Branching on symmetry in a 2-RDM bound: 10 electrons in 8 orbitals of thiirene with its C2–H5 bond stretched to 2.55 Å

Thiirene (C₂H₂S, SMILES C1=CS1, with its heavy atoms numbered from the left), with its C2–H5 bond stretched from 1.06 to 2.55 Å. Bond lengths in Å: C1–C2 1.28; C2–S 1.84. We keep 10 electrons in 8 localized RHF/cc-pVDZ orbitals, and freeze the other 20. Filled in the mean field: 1 = s(S), 2 = σ(S–C2–H5), 3 = σ(C2–H5), 4 = π(C1–C2), 5 = p(S). Empty: 6 = σ*(C2–H5), 7 = π*(C1–C2), 8 = σ*(C2–S).

H = Σ h_pq E_pq + ½ Σ (pq|rs)(E_pq E_rs − δ_qr E_ps), where E_pq = a_p†a_q + b_p†b_q, and a and b annihilate up and down electrons. Our bounds are for this finite model, defined by these rounded integrals, with h_pq = h_qp, (pq|rs) = (qp|rs) = (rs|pq) and all others zero. Repulsion integrals under 15 were replaced by their mean field. All energies are in millihartree.
h11 = −3672, h22 = −3652, h33 = −3041, h44 = −3202, h55 = −3305, h66 = −2535, h77 = −2935, h88 = −3289, h12 = −169, h13 = −20, h18 = 205, h23 = −454, h26 = 413, h28 = −27, h36 = −493, h38 = −120, h45 = −91, h47 = 280, h68 = −87
(11|11) = 558, (11|22) = 342, (11|33) = 196, (11|44) = 234, (11|55) = 473, (11|66) = 191, (11|77) = 229, (11|88) = 361, (22|22) = 452, (22|33) = 339, (22|44) = 337, (22|55) = 347, (22|66) = 292, (22|77) = 347, (22|88) = 444, (33|33) = 458, (33|44) = 325, (33|55) = 209, (33|66) = 395, (33|77) = 365, (33|88) = 366, (44|44) = 477, (44|55) = 257, (44|66) = 264, (44|77) = 477, (44|88) = 374, (55|55) = 477, (55|66) = 195, (55|77) = 250, (55|88) = 352, (66|66) = 431, (66|77) = 290, (66|88) = 293, (77|77) = 508, (77|88) = 396, (88|88) = 492
(12|12) = 31, (15|15) = 98, (18|18) = 45, (23|23) = 52, (25|25) = 17, (26|26) = 50, (28|28) = 107, (34|34) = 20, (36|36) = 133, (37|37) = 38, (38|38) = 33, (47|47) = 137, (58|58) = 15, (68|68) = 25, (78|78) = 16
(11|18) = 26, (11|23) = 53, (11|26) = −70, (11|28) = −92, (11|36) = 19, (11|68) = 42, (22|12) = 34, (22|18) = −49, (22|23) = 73, (22|26) = −49, (22|28) = 22, (22|36) = 52, (22|38) = 33, (22|47) = −54, (33|18) = −36, (33|28) = 93, (33|36) = 94, (33|38) = 18, (33|47) = −99, (33|68) = −27, (44|18) = −31, (44|23) = 34, (44|26) = −38, (44|28) = 70, (44|36) = 90, (44|38) = 18, (44|68) = −27, (55|23) = 53, (55|26) = −64, (55|28) = −71, (55|36) = 24, (55|68) = 32, (66|18) = −23, (66|23) = −30, (66|26) = 51, (66|28) = 53, (66|47) = −63, (66|68) = −26, (77|18) = −33, (77|23) = 39, (77|26) = −35, (77|28) = 86, (77|36) = 111, (77|38) = 24, (77|68) = −30, (88|12) = 16, (88|18) = −37, (88|23) = 74, (88|26) = −62, (88|28) = 56, (88|36) = 101, (88|38) = 34, (88|47) = −77
(12|16) = −16, (12|18) = −33, (23|26) = −30, (23|36) = 37, (23|38) = 28, (23|47) = −15, (23|68) = 18, (26|36) = −47, (28|36) = 50, (28|38) = 22, (28|47) = −49, (28|68) = −31, (34|37) = −26, (34|67) = −15, (36|47) = −49, (36|68) = −15, (37|67) = 21

We want a narrow window on the energy E of the lowest singlet. Does symmetry help more than further positivity conditions? The variational 2-RDM (two-electron reduced density matrix) lower bound, or bootstrap, is a semidefinite program. Its unknowns are the one- and two-body moments (expectation values), and it minimizes ⟨H⟩ under conditions that the true state meets. The moments that it finds, the minimizer, need not be those of any state. They can be taken real, and averaged over spin rotations and the changes of orbitals' signs that leave H unchanged. We start with the sum rules ⟨N⟩ = 10, ⟨E_pq N⟩ = 10⟨E_pq⟩ and ⟨S²⟩ = 0, and with ⟨O†O⟩ ≥ 0 for every O that removes two electrons (the P condition), adds two (Q) or moves one (G). Our plan from the start is to branch on a symmetry. In the first step we compare that with some cheap conditions, and then we set a target for the gap. At each later step we try further conditions, going on to larger ones, up to a limit, if none gains much. We shortlist them by their results, and from that list keep the cheapest that meets the target, or else the cheapest that gains at least half as much as the best.

For orbital 1, say, α1 = a1†a1, β1 = b1†b1, α1′ = 1 − α1, n1 = E11, m1 = 2 − n1, S1 is its spin, and s1 and d1 project on single and double occupation. A configuration lists the number of electrons in each orbital. The upper bound comes from a trial state, here the lowest singlet eigenvector, at −19637.416. Its main configurations, with their weights rounded down, are 22222000 81.2%, 22022200 6.7%, 21122200 3.5%, 22202020 2.7%, 22122100 1.0%, 20222200 0.82%. Numbers are computed in floating point unless they are called proved. Proved bounds are rounded outwards. Unproved energies and gains can be off by 1 in their last digit, as we round them so that they add up. Working uses the printed numbers, an expectation value given without working uses the unrounded moments, and a 0 may be a small number rounded.

Step 1. P, Q and G give −19653.590, which leaves a gap of 16.174. We show a few of the moments, rounded, in units of 10⁻⁴. We mostly pick ones that differ a lot from the trial state's, or that a test below depends on.
moment | meaning | trial state | minimizer
m5 | holes in p(S) | 20 | 1696
n6 | electrons in σ*(C2–H5) | 2635 | 5132
m4n7 | holes in π(C1–C2) times electrons in π*(C1–C2) | 1473 | 2002
m5n7 | holes in p(S) times electrons in π*(C1–C2) | 29 | 322
S5·S6 | spin correlation of p(S) and σ*(C2–H5) | 0 | −1049
E54 | an electron from π(C1–C2) to p(S) | 109 | 1438
E82 | an electron from σ(S–C2–H5) to σ*(C2–S) | 476 | −102
Against the trial state, the minimizer changes the terms of H that move no electrons by +55.18. Among the others, it saves most on moving an electron from π(C1–C2) to p(S) (−24.19), then an electron from σ(S–C2–H5) to σ*(C2–S) (−12.89), then an electron from σ(S–C2–H5) to σ*(C2–H5) (−11.74).

To find the numbered tests, we scan thousands of simple inequalities at the minimizer, and pick a few that it breaks, favouring short ones with a large estimated gain.

(1) X = α4′ + β4′ + α5′ − β7 takes integer values, so X(X − 1) ≥ 0.
⟨½X(X − 1)⟩ = ⟨β7 + α4′β4′ + α4′α5′ + β4′α5′ − α4′β7 − β4′β7 − α5′β7⟩ = 546 + 394 + 0 + 33 − 485 − 516 − 85 = −113, which is impossible. The trial state gives 8.7.

Erdahl's T1 condition is ⟨O†O + OO†⟩ ≥ 0 for any sum O of products of three annihilators. The three-body terms cancel. T2 is like T1, but for products of a creator followed by two annihilators. T2′ extends T2 by letting each of its two squares add its own single annihilators, on any of the same orbitals, to O. Braces limit O to some orbitals. Three sets in braces give the orbitals for each of O's three factors. We can ask that a few orbitals have a positive reduced density matrix, with only the electron numbers and spins that the other orbitals can complete. Its higher moments are new unknowns, shared with any other condition on those orbitals.
A condition's cost is its number of Lagrange multipliers: one for an equation or inequality, and r(r + 1)/2 for each spin block with r rows, which makes 6304 for P, Q and G. Its least eigenvalue is that of its matrix at the current minimizer, in the moments' units, with a row for each distinct product of operators. Its gain is the rise in the bound when we add it and solve again. A density matrix has a row for each allowed state. Higher moments are chosen to make the least eigenvalue as large as possible, even where kept conditions share them.
To search for good orbitals for a type of condition, we estimate the gains of many choices, solve with up to three of the most promising, and list the best. Other candidates may just take the orbitals of a numbered test. In all we solve with 10 conditions, and list 6.
condition | cost | least eigenvalue | gain
T2′ on {6,7} | 81 | −23 | 0.026
density matrix of {3,4,7} | 105 | −16 | 2.732
density matrix of {4,5,7} | 105 | −11 | 1.745
(1) for every choice of orbitals | 168 | – | 0.730
T2 on {3,4,6,7}†{3,7}{4,6,7} | 1200 | −178 | 3.026
T1 on {3,4,6}{2,3,4,6}{2,6,7,8} | 1312 | −198 | 6.518

Now consider symmetry. Every term of H changes the number of electrons in {4,5,7} by an even amount, so an eigenstate can be taken to have a definite parity there, which is that of the number of singly occupied orbitals.
{4,5,7} is even in the trial state, which requires four inequalities. The minimizer does worst on s4 − s5 + s7 ≥ 0, with ⟨s4 − s5 + s7⟩ = 1215 − 1675 + 91 = −369, which shows that it mixes in the other parity.

We can add the density matrix of such a set with both parities, or branch: solve once with only its even states and once with only its odd ones, and take the lower of the two bounds.
orbitals | both parities | even | odd | gain
{4,5,7} | −19651.845 | −19649.549 | −19631.570 | 4.041
As planned, we branch on {4,5,7}, which gains less than the best of the conditions above, even though we put a low cap on their cost. The density matrix with both parities already gives 1.745 of that gain. Adding all of T1 instead would gain 11.387 at a cost of 15792. The odd branch is already above the trial state, so only the even one needs more work, and its gap is 12.133. We set a target of 1.5. From now on, a density matrix keeps only the states that can occur in that branch.

Step 2.
moment | meaning | trial state | minimizer
d7 | π*(C1–C2) doubly occupied | 353 | 491
m3n7 | holes in σ(C2–H5) times electrons in π*(C1–C2) | 277 | 853
n7n8 | electrons in π*(C1–C2) times electrons in σ*(C2–S) | 66 | 565
S3·S7 | spin correlation of σ(C2–H5) and π*(C1–C2) | 13 | 41
E73² | a pair from σ(C2–H5) to π*(C1–C2) | −472 | −1743
With K = n6 + n7 + n8 electrons excited, ⟨K(K − 1)⟩/⟨K⟩ would be 1 for double excitations alone. It is 1.14 in the trial state and 1.56 in the minimizer, whose excitations come in larger bunches.

The negative eigenvalues of the whole T1 matrix, over spin orbitals, add up to −4953 in those units, with most weight on products of the orbitals 367 (16%), 248 (10%), 347 (7%) and 247 (5%). Those of T2 add up to −23306, led by 4†36 (5%), 3†47 (4%), 6†47 (3%) and 3†37 (3%).

(2) The spin of σ(C2–H5) can couple to π*(C1–C2) only while that holds one electron, and S3·S7 is −¾ in a singlet and ¼ in a triplet. So S3·S7 ≤ ¼ s7.
⟨¼ s7 − S3·S7⟩ = ¼(71) − 41 = −23.25, which is impossible. The trial state gives 16.1.

(3) X = α6 + α7 − α3′ takes integer values, so X(X − 1) ≥ 0.
⟨½X(X − 1)⟩ = ⟨α3′ − α3′α6 − α3′α7 + α6α7⟩ = 1126 − 1112 − 200 + 117 = −69, which is impossible. The trial state gives 23.1.

Doublet or quartet limits O to that spin. A triangle inequality says that the probabilities of an occupation pattern on three spin orbitals and of its opposite have a nonnegative sum.
We solve with 12 conditions, and list 9.
condition | cost | least eigenvalue | gain
density matrix of {3,7} | 15 | −12 | 0.088
(2) for every choice of orbitals | 56 | – | 0.088
density matrix of {3,6,7} | 105 | −5.8 | 1.137
T2 on {3,4,7} | 423 | −129 | 1.034
T2′ on {3,4,7}†{3,7}{4,7} | 423 | −172 | 1.559
all triangle inequalities | 1120 | −68 | 0.431
T2 on {3,4,6,7}†{3,7}{4,6,7} | 1200 | −184 | 2.793
quartet T2 on {2,3,4,6,7} | 1275 | −174 | 4.332
T1 on {3,4,6}{2,3,4,6}{2,6,7,8} | 1312 | −163 | 4.031
We keep T2 on {3,4,6,7}†{3,7}{4,6,7}, and the gap falls to 9.340.

Step 3.
moment | meaning | trial state | minimizer
d8 | σ*(C2–S) doubly occupied | 103 | 150
m5 | holes in p(S) | 20 | 142
n7n8 | electrons in π*(C1–C2) times electrons in σ*(C2–S) | 66 | 425
S7·S8 | spin correlation of π*(C1–C2) and σ*(C2–S) | 0 | 44
E63E74 | electrons from σ(C2–H5) to σ*(C2–H5) and from π(C1–C2) to π*(C1–C2) | 1231 | 1644
⟨K(K − 1)⟩/⟨K⟩ is 1.41, against 1.14 in the trial state.

The negative eigenvalues of T2 add up to −15039, led by 3†36 (3%), 7†28 (2%), 2†36 (2%) and 3†37 (2%).

(4) This tests the spins and occupations of σ(S–C2–H5), π*(C1–C2) and σ*(C2–S) with the T2 operators u = b8†a2a8 and v = b7†a2a7, writing (u,v) for ⟨u†v + vu†⟩.
(u,u) = ⟨α2α8β8′ + α2′α8′β8⟩ = ⟨α8 − α2′α8 + α2′β8 − α8β8⟩ = 197 − 174 + 116 − 150 = −11, which is already impossible
(v,v) = ⟨α2α7β7′ + α2′α7′β7⟩ = ⟨α7 − α2′α7 + α2′β7 − α7β7⟩ = 517 − 91 + 58 − 426 = 58
(u,v) = ⟨−a7†b8†b7a8⟩ = 29
For O = 4u − v, (O,O) = 16(−11) + 58 − 8(29) = −350, which is impossible. The trial state gives 216.

(5) The spin of σ(S–C2–H5) can couple to σ*(C2–S) only while that holds one electron. So S2·S8 ≥ −¾ s8.
⟨¾ s8 + S2·S8⟩ = ¾(94) + (−87) = −16.5, which is impossible. The trial state gives 15. Mixing in 16.5/31.5 ≈ 52% of the trial state would repair it, so alone it can close at most that much of the gap.

We solve with 12 conditions, and list 9.
condition | cost | least eigenvalue | gain
(5) alone | 1 | – | 0.064
(4) with any coefficients | 3 | −22 | 0.132
T2 on {7,8}†{2}{7,8} | 46 | −27 | 0.140
(5) for every choice of orbitals | 56 | – | 0.064
T2 on {2,3,8} | 423 | −29 | 0.293
density matrix of {2,3,6,8} | 902 | −2.1 | 3.192
quartet T2 on {2,3,4,6,7} | 1275 | −69 | 1.539
quartet T2 on {2,3,4,6,8}†{2,6,7,8}{3,6,7,8} | 1275 | −67 | 1.627
T2 on {2,3,6,8}†{6,8}{2,3,6,8} | 1386 | −72 | 1.570
We keep the density matrix of {2,3,6,8}, and the gap falls to 6.148.

Step 4.
moment | meaning | trial state | minimizer
d7 | π*(C1–C2) doubly occupied | 353 | 408
n7n8 | electrons in π*(C1–C2) times electrons in σ*(C2–S) | 66 | 357
S7·S8 | spin correlation of π*(C1–C2) and σ*(C2–S) | 0 | 55
E73² | a pair from σ(C2–H5) to π*(C1–C2) | −472 | −1105
E63E74 | electrons from σ(C2–H5) to σ*(C2–H5) and from π(C1–C2) to π*(C1–C2) | 1231 | 1672
Against the trial state, the minimizer changes the terms of H that move no electrons by +16.33. Among the others, it saves most on moving two electrons from σ(C2–H5) and π(C1–C2) to σ*(C2–H5) and π*(C1–C2) (−4.32), then a pair from σ(C2–H5) to π*(C1–C2) (−2.41), then an electron from σ(S–C2–H5) to σ(C2–H5) (−2.36).

The negative eigenvalues of T1 add up to −1626, led by 367 (11%), 347 (8%), 248 (6%) and 278 (5%). Those of T2 add up to −8696, led by 7†47 (3%), 7†28 (3%), 4†36 (2%) and 6†47 (2%).

(6) This tests the amplitude for moving an electron from π(C1–C2) to π*(C1–C2) with the T2 operators u = b7†a4a7, v = b8†a4a8, w = b3†a3a7 and x = b6†a4a6.
(u,u) = ⟨α4α7β7′ + α4′α7′β7⟩ = ⟨α7 − α4′α7 + α4′β7 − α7β7⟩ = 490 − 438 + 402 − 408 = 46
(v,v) = ⟨α4α8β8′ + α4′α8′β8⟩ = ⟨α8 − α4′α8 + α4′β8 − α8β8⟩ = 185 − 84 + 52 − 120 = 33
(w,w) = ⟨α3β3′α7 + α3′β3α7′⟩ = ⟨α3′ − α3′β3′ − α3′α7 + β3′α7⟩ = 1096 − 768 − 101 + 113 = 340
(x,x) = ⟨α4α6β6′ + α4′α6′β6⟩ = ⟨α6 − α4′α6 + α4′β6 − α6β6⟩ = 1455 − 78 + 93 − 1267 = 203
(u,v) = ⟨−a7†b8†b7a8⟩ = 37
(u,w) = ⟨−a3†b7†b3a4⟩ = −88
(u,x) = ⟨−a6†b7†b6a7⟩ = −69
(v,w) = 0
(v,x) = ⟨−a6†b8†b6a8⟩ = −10
(w,x) = 0
For O = 4u − 2v + w + x, (O,O) = 16(46) + 4(33) + 340 + 203 − 16(37) + 8(−88) + 8(−69) − 4(0) − 4(−10) + 2(0) = −397, which is impossible. The trial state gives 525. So alone it can close at most 397/922 ≈ 43% of the gap.

We solve with 14 conditions, and list 9.
condition | cost | least eigenvalue | gain
(6) alone | 1 | – | 0.039
T2 on {4,7}†{2,8}{2,3,6,8} | 355 | −55 | 0.212
T2 on {2,7,8} | 423 | −32 | 0.045
density matrix of {3,4,6,7} | 868 | −1.1 | 1.896
all triangle inequalities | 1120 | −9.9 | 0.010
quartet T2 on {3,4,6,7,8}†{2,4,7,8}{3,4,7,8} | 1275 | −47 | 0.207
T2′ on {4,7,8}†{2,4,8}{2,7,8} | 1446 | −61 | 0.072
T1 on {2,3,4,5,6,7} | 2695 | −47 | 0.998
T2 on {2,3,4,7,8}†{4,7,8}{2,4,7,8} | 3315 | −68 | 0.109
We keep the density matrix of {3,4,6,7}, and the gap falls to 4.252.

Step 5.
moment | meaning | trial state | minimizer
m2n7 | holes in σ(S–C2–H5) times electrons in π*(C1–C2) | 108 | 304
S2·S4 | spin correlation of σ(S–C2–H5) and π(C1–C2) | −1 | 51
S7·S8 | spin correlation of π*(C1–C2) and σ*(C2–S) | 0 | 57
E32 | an electron from σ(S–C2–H5) to σ(C2–H5) | 953 | 981
E63E74 | electrons from σ(C2–H5) to σ*(C2–H5) and from π(C1–C2) to π*(C1–C2) | 1231 | 1633

The negative eigenvalues of T1 add up to −1217, led by 278 (10%), 247 (7%), 346 (7%) and 347 (6%). Those of T2 add up to −6502, led by 7†47 (3%), 4†27 (3%), 4†28 (3%) and 4†47 (2%).

(7) This tests the amplitude for moving an electron from σ(S–C2–H5) to σ(C2–H5) with the T1 operators u = a2a7b8, v = a2b7a8, w = a3a7b8 and x = a3b7a8.
(u,u) = ⟨α2α7β8 + α2′α7′β8′⟩ = ⟨α2′ − α2′α7 − α2′β8 + α7β8⟩ = 318
(v,v) = ⟨α2β7α8 + α2′β7′α8′⟩ = ⟨α2′ − α2′β7 − α2′α8 + β7α8⟩ = 301
(w,w) = ⟨α3α7β8 + α3′α7′β8′⟩ = ⟨α3′ − α3′α7 − α3′β8 + α7β8⟩ = 995
(x,x) = ⟨α3β7α8 + α3′β7′α8′⟩ = ⟨α3′ − α3′β7 − α3′α8 + β7α8⟩ = 985
(u,v) = ⟨−a7†b8†b7a8⟩ = 38
(u,w) = ⟨−a3†a2 + a3†a2α7 + a3†a2β8⟩ = −544
(u,x) = 0
(v,w) = 0
(v,x) = ⟨−a3†a2 + a3†a2β7 + a3†a2α8⟩ = −534
(w,x) = ⟨−a7†b8†b7a8⟩ = 38
For O = 2u − 2v + w − x, (O,O) = 4(318) + 4(301) + 995 + 985 − 8(38) + 4(−544) − 4(0) − 4(0) + 4(−534) − 2(38) = −236, which is impossible. The trial state gives 406. So alone it can close at most 236/642 ≈ 37% of the gap.

We solve with 15 conditions, and list 12.
condition | cost | least eigenvalue | gain
(7) alone | 1 | – | 0.036
density matrices of {2,7,8}, {3,7,8}, {4,7,8} and {6,7,8} | 420 | −4.4 | 0.091
density matrix of {2,3,4,7} | 868 | −1.3 | 0.225
density matrix of {2,3,7,8} | 875 | −1.2 | 0.299
quartet T2 on {1,2,3,6,8} | 1275 | −12 | 0.239
T1 on {2,3,4,5,6,7} | 2695 | −32 | 0.127
T1 on {1,2,3,4,6,7,8} | 6958 | −63 | 0.634
quartet T2 on {1,2,4,6,7}†{2,3,4,6,8}{1,3,4,5,6,7,8} | 7875 | −57 | 0.346
all of T1 | 15792 | −67 | 0.941
T2′ on {3,4,6,7,8}†{2,3,6,7,8}{3,4,6,7,8} | 19503 | −108 | 1.120
T2 on {2,3,4,6,7,8}†{4,6,7,8}{2,3,4,6,7} | 20961 | −94 | 0.847
quartet T2 | 25200 | −68 | 1.062
The last addition has cut the gain of T1 on {2,3,4,5,6,7} from 0.998 to 0.127. We keep T1 on {1,2,3,4,6,7,8}, and the gap falls to 3.618.

Step 6.
moment | meaning | trial state | minimizer
m4 | holes in π(C1–C2) | 794 | 889
m5 | holes in p(S) | 20 | 77
n7n8 | electrons in π*(C1–C2) times electrons in σ*(C2–S) | 66 | 197
E63E74 | electrons from σ(C2–H5) to σ*(C2–H5) and from π(C1–C2) to π*(C1–C2) | 1231 | 1511
E82E63 | electrons from σ(S–C2–H5) to σ*(C2–S) and from σ(C2–H5) to σ*(C2–H5) | −1209 | −1350

The negative eigenvalues of T2 add up to −2164, led by 7†47 (4%), 3†36 (3%), 4†47 (2%) and 4†28 (2%).

condition | cost | least eigenvalue | gain
T2′ on {3,4,6,7,8}†{2,3,6,7,8}{3,4,6,7,8} | 19503 | −39 | 0.651
quartet T2 | 25200 | −17 | 0.585
T2′ on {1,2,3,4,6,7,8}†{1,2,3,6,7}{2,3,4,6,8} | 54362 | −61 | 1.703
We keep T2′ on {1,2,3,4,6,7,8}†{1,2,3,6,7}{2,3,4,6,8}, and the gap falls to 1.915.

We stop here, at our limit of six steps.

The bound falls short of the target. Without branching, the same additions and the density matrix of {4,5,7} with both parities would leave 2.203. For comparison, the even branch would leave 4.520 with all of T1 at a cost of 15792, or 0.700 with all of T2′ at a cost of 164856.

For the conditions that we kept, the Lagrange multipliers write H as a constant plus terms with nonnegative expectation values (a sum-of-squares certificate, too long to print). Rounding them and the trial state, checking in exact arithmetic and rounding the result outwards proves that the odd branch is at least −19631.570, and that −19639.332 ≤ E ≤ −19637.415.
Evaluating the certificate in the trial state shows where the remaining gap is, rounded so as to add up: 0.108 in P, 0.115 in Q, 0.702 in G, 0.074 in the density matrix of {4,5,7}, 0.077 in the density matrix of {2,3,6,8}, 0.209 in the density matrix of {3,4,6,7}, 0.036 in T1 on {1,2,3,4,6,7,8} and 0.594 in T2′ on {1,2,3,4,6,7,8}†{1,2,3,6,7}{2,3,4,6,8}. The other condition has under 0.001.